Temple and Schur bounds for Mn₄ as a cubane

Sites 1, 2, 4 are Mn⁴⁺ (s = 3/2); site 3 is Mn³⁺ (s = 2). H = Σ J Sᵢ·Sⱼ over 6 bonds (model values, cm⁻¹):
J = 34 on 3–4
J = 30 on 1–3, 2–3
J = −20 on 1–4
J = −18 on 2–4
J = −15 on 1–2
Bound E(S), the lowest energy of total spin S, and find the ground state's spin.

Bounds are rounded outwards (lower ones down, upper ones up), and the squared elements w and the terms of Schur's sum are rounded up. Errors and differences come from the printed numbers.

With S(…) summing spins, H is H₀ = −15 S₁·S₂ − 20 S(1,2)·S₄ + 30 S(1,2,4)·S₃ plus V = 2 S₂·S₄ + 4 S₃·S₄. If S(1,2) and S(1,2,4) have spins a and b, H₀ has Kambe's levels ε = 2.5 a(a+1) − 25 b(b+1) + 15 S(S+1) + 3.75. Piece by piece,
  2 S₄·S(2,3) ≥ −2×(3/2)×(7/2 + 1) = −13.5
  2 S₃·S₄ ≥ −2×(3/2)×(2 + 1) = −9
Pairs in several pieces get their full J: 2×2 = 4 on 3–4. So V ≥ −13.5 − 9 = −22.5.

By Weyl, a sector's nth level is at least its nth ε − 22.5; ρ is this bound for n = 2. Its first Kambe state has ⟨H⟩ = η ≥ E, where each bond of V adds J × projection factors × the dot product of the groups it joins. V's squared elements w to other states follow from 6j symbols, and only nonzero ones are listed. Temple gives E ≥ η − Σw/(ρ − η) if η < ρ. The Schur complement gives E ≥ L if L < ρ and Σ w/(ε − 22.5 − L) ≤ η − L.

S = 5/2, 12 multiplets: (a, b) = (3, 9/2) at ε = −453.75, (2, 7/2) at −243.75, (3, 7/2) at −228.75, (1, 5/2) at −78.75, …
  η = −453.75 + 2×(1/2)×(9/2) + 4×(1/3)×(−11) = −5567/12, between −463.91667 and −463.91666, and ρ = −266.25.
  To (3, 7/2) at −228.75: w = 4²×25/18 < 22.23
  Temple: E ≥ −463.91667 − 22.23/197.66666 ≥ −464.0292.
  Schur: L = −464.0212 works, as 22.23/212.7712 ≤ 0.10448 ≤ 0.10453.

S = 7/2, 10 multiplets: (a, b) = (3, 9/2) at ε = −348.75, (2, 7/2) at −138.75, (3, 7/2) at −123.75, (1, 5/2) at 26.25, …
  η = −348.75 + 2×(1/2)×(9/2) + 4×(1/3)×(−15/2) = −354.25, and ρ = −161.25.
  To (3, 7/2) at −123.75: w = 4²×11/4 = 44
  Temple: E ≥ −354.25 − 44/193 ≥ −354.4780.
  Schur: L = −354.4614 works, as 44/208.2114 ≤ 0.21133 ≤ 0.2114.

Diagonalization certifies −464.013759 ≤ E(5/2) ≤ −464.013758. Errors from that upper end, relative to η − E ≈ −463.91666 + 464.013758 = 0.097098, with Schur and Ritz keeping the lowest Kambe states exactly:
  Weyl: ≥ −476.25 (12602%)
  Temple: ≥ −464.0292 (16%)
  1 state: ≥ −464.0212 (7.7%), ≤ −463.91666 (100%)
  2 states: ≥ −464.0212 (7.7%), ≤ −463.91666 (100%)
  3 states: ≥ −464.013762 (<0.01%), ≤ −464.013689 (0.071%)
With the true second level, about −252.5, in place of ρ, Temple's formula would give −463.91666 − 22.23/211.41666 ≈ −464.0218, an error of 8.3%.

For other spins Weyl gives E(3/2) ≥ −341.25 from (2, 7/2), E(9/2) ≥ −236.25 from (3, 9/2), E(1/2) ≥ −221.25 from (1, 5/2), and no less for the rest. So S = 5/2 is lowest, by between −354.4614 + 464.013758 = 109.552358 and −354.25 + 464.013759 = 109.763759 cm⁻¹.